Combining N-representability conditions on a budget: 9 electrons in 7 orbitals of the radical C[CH]F with its C2–F bond stretched to 1.80 Å

The radical C₂H₄F (SMILES C[CH]F, with its heavy atoms numbered from the left), with its C2–F bond stretched from 1.35 to 1.80 Å. Bond lengths in Å: C2–H7 1.07. We keep 9 electrons in 7 localized ROHF/cc-pVDZ orbitals of the doublet, and freeze the other 16. Filled in the mean field: 1 = σ(C2–H7), 2 = p′(F), 3 = p(F), 4 = σ(C2–F). Half filled: 5 = p(C2). Empty: 6 = σ*(C2–F), 7 = σ*(C2–H7).

H = Σ h_pq E_pq + ½ Σ (pq|rs)(E_pq E_rs − δ_qr E_ps), where E_pq = a_p†a_q + b_p†b_q, and a and b annihilate up and down electrons. Our bounds are for this finite model, defined by these rounded integrals, with h_pq = h_qp, (pq|rs) = (qp|rs) = (rs|pq) and all others zero. Repulsion integrals under 12 were replaced by their mean field. All energies are in millihartree.
h11 = −3582, h22 = −5069, h33 = −5057, h44 = −5065, h55 = −3175, h66 = −3876, h77 = −2608, h12 = 19, h13 = 1, h14 = −90, h15 = −34, h16 = −175, h17 = −354, h24 = −1, h27 = −100, h34 = −4, h35 = 195, h45 = 126, h46 = 665, h47 = 101, h56 = −169, h57 = −16, h67 = −205
(11|11) = 719, (11|22) = 244, (11|33) = 244, (11|44) = 321, (11|55) = 487, (11|66) = 456, (11|77) = 648, (22|22) = 884, (22|33) = 792, (22|44) = 687, (22|55) = 277, (22|66) = 462, (22|77) = 242, (33|33) = 873, (33|44) = 685, (33|55) = 282, (33|66) = 463, (33|77) = 242, (44|44) = 740, (44|55) = 363, (44|66) = 550, (44|77) = 317, (55|55) = 580, (55|66) = 487, (55|77) = 465, (66|66) = 591, (66|77) = 443, (77|77) = 643
(15|15) = 49, (16|16) = 38, (17|17) = 150, (23|23) = 43, (24|24) = 44, (26|26) = 15, (34|34) = 45, (35|35) = 13, (36|36) = 16, (45|45) = 15, (46|46) = 163, (56|56) = 31, (57|57) = 29, (67|67) = 28
(11|16) = −13, (11|17) = 23, (11|35) = 23, (11|45) = 15, (11|46) = 94, (11|47) = 28, (11|56) = −17, (11|57) = 15, (22|16) = 28, (22|17) = 30, (22|27) = 27, (22|35) = −62, (22|45) = −40, (22|46) = −209, (22|47) = −30, (22|56) = 38, (22|67) = 28, (33|16) = 28, (33|17) = 32, (33|27) = 23, (33|35) = −72, (33|45) = −39, (33|46) = −206, (33|47) = −29, (33|56) = 38, (33|67) = 28, (44|14) = 21, (44|16) = 38, (44|17) = 57, (44|27) = 14, (44|35) = −36, (44|45) = −28, (44|46) = −144, (44|47) = −23, (44|56) = 40, (44|67) = 29, (55|15) = 34, (55|17) = 106, (55|35) = 28, (55|45) = 29, (55|46) = 93, (55|67) = −15, (66|14) = 18, (66|16) = 21, (66|17) = 107, (66|46) = 25, (66|57) = −12, (77|15) = −15, (77|35) = 21, (77|45) = 15, (77|46) = 90, (77|47) = 27, (77|56) = −13
(14|16) = 17, (14|17) = 15, (15|17) = 13, (15|57) = 26, (16|67) = 27, (17|46) = 34, (17|57) = −17, (24|26) = −23, (27|46) = −12, (34|36) = −22, (35|46) = 36, (45|46) = 29, (46|47) = 18, (46|56) = −15

What is the best lower bound on the energy E of the lowest doublet that we can find, if the conditions that we add to P, Q and G may cost 5000 in all? The variational 2-RDM (two-electron reduced density matrix) lower bound, or bootstrap, is a semidefinite program. Its unknowns are the one- and two-body moments (expectation values), and it minimizes ⟨H⟩ under conditions that the true state meets. The moments that it finds, the minimizer, need not be those of any state. They can be taken real, and averaged over spin rotations. For an open shell, averaging over rotations makes the program smaller but the bound weaker. We start with the sum rules ⟨N⟩ = 9, ⟨E_pq N⟩ = 9⟨E_pq⟩ and ⟨S²⟩ = ¾, and with ⟨O†O⟩ ≥ 0 for every O that removes two electrons (the P condition), adds two (Q) or moves one (G).

For orbital 1, say, α1 = a1†a1, β1 = b1†b1, α1′ = 1 − α1, n1 = E11, m1 = 2 − n1, q1 = n1 − 1, S1 is its spin, and z1, s1 and d1 project on zero, single and double occupation. A configuration lists the number of electrons in each orbital. The upper bound comes from a trial state, here the lowest doublet eigenvector, at −23180.671. Its main configurations, with their weights rounded down, are 2222100 96.1%, 2220120 1.8%, 0222102 0.64%, 2221110 0.26%, 2211210 0.21%, 1222101 0.18%. Numbers are computed in floating point unless they are called proved. Proved bounds are rounded outwards. Unproved energies and gains can be off by 1 in their last digit, as we round them so that they add up. Working uses the printed numbers, an expectation value given without working uses the unrounded moments, and a 0 may be a small number rounded.

P, Q and G give −23186.710, which leaves a gap of 6.039. We show a few of the moments, rounded, in units of 10⁻⁴. We mostly pick ones that differ a lot from the trial state's, or that a test below depends on.
moment | meaning | trial state | minimizer
d6 | σ*(C2–F) doubly occupied | 203 | 240
m1n6 | holes in σ(C2–H7) times electrons in σ*(C2–F) | 41 | 227
m1n7 | holes in σ(C2–H7) times electrons in σ*(C2–H7) | 304 | 423
S5·S6 | spin correlation of p(C2) and σ*(C2–F) | 2 | 92
S5·S7 | spin correlation of p(C2) and σ*(C2–H7) | −13 | −35
E71 | an electron from σ(C2–H7) to σ*(C2–H7) | −127 | −120
E61² | a pair from σ(C2–H7) to σ*(C2–F) | −418 | −1093
Against the trial state, the minimizer changes the terms of H that move no electrons by +7.56. Among the others, it saves most on moving an electron from σ(C2–H7) to σ*(C2–H7) (−3.74), then a pair from σ(C2–H7) to σ*(C2–F) (−2.56), then two electrons from σ(C2–H7) and σ(C2–F) to σ*(C2–F) and σ*(C2–H7) (−1.93).

Erdahl's T1 condition is ⟨O†O + OO†⟩ ≥ 0 for any sum O of products of three annihilators. The three-body terms cancel. T2 is like T1, but for products of a creator followed by two annihilators. The negative eigenvalues of the whole T1 matrix, over spin orbitals, add up to −1062 in those units, with most weight on products of the orbitals 456 (16%), 157 (16%), 167 (10%) and 147 (6%). Those of T2 add up to −5011, led by 6†17 (6%), 4†17 (6%), 1†15 (5%) and 7†57 (5%).

To find the numbered tests, we scan thousands of simple inequalities at the minimizer, and pick a few that it breaks, favouring short ones with a large estimated gain.

(1) An odd number of electrons in σ(C2–H7), p(C2) and σ*(C2–H7) leaves a net spin. With Y = m1 − q5 − n7 and T = S1 + S5 + S7, Y + 2Tz is odd, so its square is at least 1, and averaging over rotations gives 3Y² + 4T² ≥ 3.
⟨Y²⟩ = ⟨1 + m1 + n7 + 2 z1 − s5 + 2 d7 − 2 m1q5 − 2 m1n7 + 2 q5n7⟩ = 10000 + 222 + 221 + 2(110) − 9933 + 2(101) − 2(−13) − 2(423) + 2(−17) = 78
⟨T²⟩ = ⟨¾ s1 + ¾ s5 + ¾ s7 + 2 S1·S5 + 2 S1·S7 + 2 S5·S7⟩ = ¾(3) + ¾(9933) + ¾(18) + 2(−16) + 2(−1) + 2(−35) = 7361.5
⟨3Y² + 4T² − 3⟩ = 3(78) + 4(7361.5) − 30000 = −320, which is impossible. The trial state gives 126.

(2) This tests the amplitude for moving a pair from σ(C2–H7) to σ*(C2–F) with the T1 operators u = a1b1a7, v = a4b4a6 and w = a6b6a7, writing (u,v) for ⟨u†v + vu†⟩.
(u,u) = ⟨α1β1α7 + α1′β1′α7′⟩ = ⟨½ n7 + z1 − ½ m1n7⟩ = ½(221) + 110 − ½(423) = 9
(v,v) = ⟨α4β4α6 + α4′β4′α6′⟩ = ⟨½ n6 + z4 − ½ m4n6⟩ = ½(569) + 225 − ½(970) = 24.5
(w,w) = ⟨α6β6α7 + α6′β6′α7′⟩ = ⟨1 − n6 − ½ n7 + d6 + ½ n6n7⟩ = 10000 − 569 − ½(221) + 240 + ½(202) = 9661.5
(u,v) = 0
(u,w) = ⟨a6†b6†b1a1⟩ = ⟨½ E61²⟩ = ½(−1093) = −546.5
(v,w) = ⟨−a7†b6†b4a4⟩ = ⟨−½ E64E74⟩ = −½(−462) = 231
For O = 20u − 6v + w, (O,O) = 400(9) + 36(24.5) + 9661.5 − 240(0) + 40(−546.5) − 12(231) = −10488.5, which is impossible. The trial state gives 4036.

(3) This tests the amplitude for moving a pair from σ(C2–H7) to σ*(C2–F) with the T1 operators u = a1b1a7 and v = a6b6a7.
(u,u) = ⟨α1β1α7 + α1′β1′α7′⟩ = ⟨½ n7 + z1 − ½ m1n7⟩ = ½(221) + 110 − ½(423) = 9
(v,v) = ⟨α6β6α7 + α6′β6′α7′⟩ = ⟨1 − n6 − ½ n7 + d6 + ½ n6n7⟩ = 10000 − 569 − ½(221) + 240 + ½(202) = 9661.5
(u,v) = ⟨a6†b6†b1a1⟩ = ⟨½ E61²⟩ = ½(−1093) = −546.5
For O = 20u + v, (O,O) = 400(9) + 9661.5 + 40(−546.5) = −8598.5, which is impossible. The trial state gives 5612.

(4) The spin of p(C2) can couple to σ*(C2–F) only while that holds one electron, and S5·S6 is −¾ in a singlet and ¼ in a triplet. So S5·S6 ≤ ¼ s6.
⟨¼ s6 − S5·S6⟩ = ¼(89) − 92 ≈ −70, which is impossible. The trial state gives 18.7.

T2′ extends T2 by letting each of its two squares add its own single annihilators, on any of the same orbitals, to O. Braces limit O to some orbitals. Three sets in braces give the orbitals for each of O's three factors. Doublet or quartet limits O to that spin. We can ask that a few orbitals have a positive reduced density matrix, with only the electron numbers and spins that the other orbitals can complete. Its higher moments are new unknowns, shared with any other condition on those orbitals.
A condition's cost is its number of Lagrange multipliers: one for an equation or inequality, and r(r + 1)/2 for each spin block with r rows, which makes 3724 for P, Q and G. Its least eigenvalue is that of its matrix at the current minimizer, in the moments' units, with a row for each distinct product of operators. Its gain is the rise in the bound when we add it and solve again. A density matrix has a row for each allowed state. Higher moments are chosen to make the least eigenvalue as large as possible, even where kept conditions share them.
These are the candidates, each tried on its own. Some come from the tests. The others are of types drawn at random, with any orbitals picked from many choices for a large estimated gain, at this minimizer or at the one with another candidate added.
condition | cost | least eigenvalue | gain
(a) (2) with any coefficients | 6 | −26 | 0.845
(b) (1) for every choice of orbitals | 35 | – | 0.144
(c) density matrix of {1,4,6,7} | 847 | −1.6 | 3.392
(d) T2 on {1,5,6,7}†{1,5}{5,6,7} | 1200 | −107 | 3.035
(e) quartet T2 on {1,4,5,6,7} | 1275 | −48 | 3.000
(f) T1 on {1,7}{1,4,5,6,7}{3,4,5,6,7} | 1312 | −54 | 3.594
(g) density matrices of {1,2,5,7} and {1,5,6,7} | 1694 | −3.3 | 4.588
(h) T2′ on {1,5,6,7} | 2928 | −118 | 4.160

Do the gains add? We try some pairs.
conditions | cost | sum of their gains | gain together
(a) and (b) | 41 | 0.989 | 0.858
(a) and (c) | 853 | 4.237 | 3.392
(a) and (d) | 1206 | 3.880 | 3.368
(a) and (f) | 1318 | 4.439 | 3.594
(b) and (e) | 1310 | 3.144 | 3.001
(b) and (h) | 2963 | 4.304 | 4.160
(c) and (g) | 2541 | 7.980 | 5.118
(d) and (f) | 2512 | 6.629 | 4.233
(d) and (g) | 2894 | 7.623 | 4.588
(e) and (f) | 2587 | 6.594 | 4.357
(f) and (g) | 3006 | 8.182 | 4.784
(g) and (h) | 4622 | 8.748 | 4.588
Of these pairs, (g) and (h) overlap most, by 4.160. No pair gains much more than its parts.

These are all the combinations that fit the budget and leave no room for another candidate.
conditions | cost | sum of their gains | gain together
(a), (b), (c), (d), (e) and (f) | 4675 | 14.010 | 4.746
(a), (b), (c), (d) and (g) | 3782 | 12.004 | 5.118
(a), (b), (c), (e) and (g) | 3857 | 11.969 | 5.237
(a), (b), (c), (f) and (g) | 3894 | 12.563 | 5.137
(a), (b), (c) and (h) | 3816 | 8.541 | 4.677
(a), (b), (d), (e) and (g) | 4210 | 11.612 | 4.865
(a), (b), (d), (f) and (g) | 4247 | 12.206 | 4.784
(a), (b), (d) and (h) | 4169 | 8.184 | 4.160
(a), (b), (e), (f) and (g) | 4322 | 12.171 | 4.936
(a), (b), (e) and (h) | 4244 | 8.149 | 4.527
(a), (b), (f) and (h) | 4281 | 8.743 | 4.454
(a), (b), (g) and (h) | 4663 | 9.737 | 4.588
(a), (c), (d) and (h) | 4981 | 11.432 | 4.677
We keep (a), (b), (c), (e) and (g). Adding up the separate gains would have chosen (a), (b), (c), (d), (e) and (f), and lost 0.491.

The gap is now 0.802. What is still wrong with the minimizer?
moment | meaning | trial state | minimizer
n6 | electrons in σ*(C2–F) | 487 | 514
S1·S3 | spin correlation of σ(C2–H7) and p(F) | 0 | −5
S5·S6 | spin correlation of p(C2) and σ*(C2–F) | 2 | 13
E53E64 | electrons from p(F) to p(C2) and from σ(C2–F) to σ*(C2–F) | −635 | −682
E71E64 | electrons from σ(C2–H7) to σ*(C2–H7) and from σ(C2–F) to σ*(C2–F) | −620 | −672
Against the trial state, the minimizer changes the terms of H that move no electrons by +1.86. Among the others, it saves most on moving two electrons from σ(C2–H7) and σ(C2–F) to σ*(C2–F) and σ*(C2–H7) (−0.35), then two electrons from p(F) and σ(C2–F) to p(C2) and σ*(C2–F) (−0.34), then an electron from σ(C2–F) to σ*(C2–F) (−0.31).

The negative eigenvalues of T1 add up to −85, led by 456 (20%), 556 (12%), 466 (10%) and 455 (10%). Those of T2 add up to −332, led by 5†46 (7%), 6†56 (5%), 6†55 (5%) and 4†46 (5%).

Leaving out each addition in turn would lose 0.000, 0.000, 0.372, 0.119 and 1.106. So (1) for every choice of orbitals, for one, could now be dropped. For comparison, P, Q and G would leave 1.262 with all of T1 at a cost of 6958, or 0.099 with all of T2′ at a cost of 74781.

For the member of the multiplet with Sz = S, which S₊ annihilates, instead of the average over rotations, P, Q and G alone would cost 10675 and leave an energy gap of 2.453.

For the conditions that we kept, the Lagrange multipliers write H as a constant plus terms with nonnegative expectation values (a sum-of-squares certificate, too long to print). Rounding them and the trial state, checking in exact arithmetic and rounding the result outwards proves −23181.474 ≤ E ≤ −23180.671.
Evaluating the certificate in the trial state shows where the remaining gap is, rounded so as to add up: 0.030 in P, 0.150 in Q, 0.352 in G, 0.095 in the density matrix of {1,4,6,7}, 0.030 in quartet T2 on {1,4,5,6,7} and 0.145 in the density matrices of {1,2,5,7} and {1,5,6,7}. The other conditions have under 0.001 each.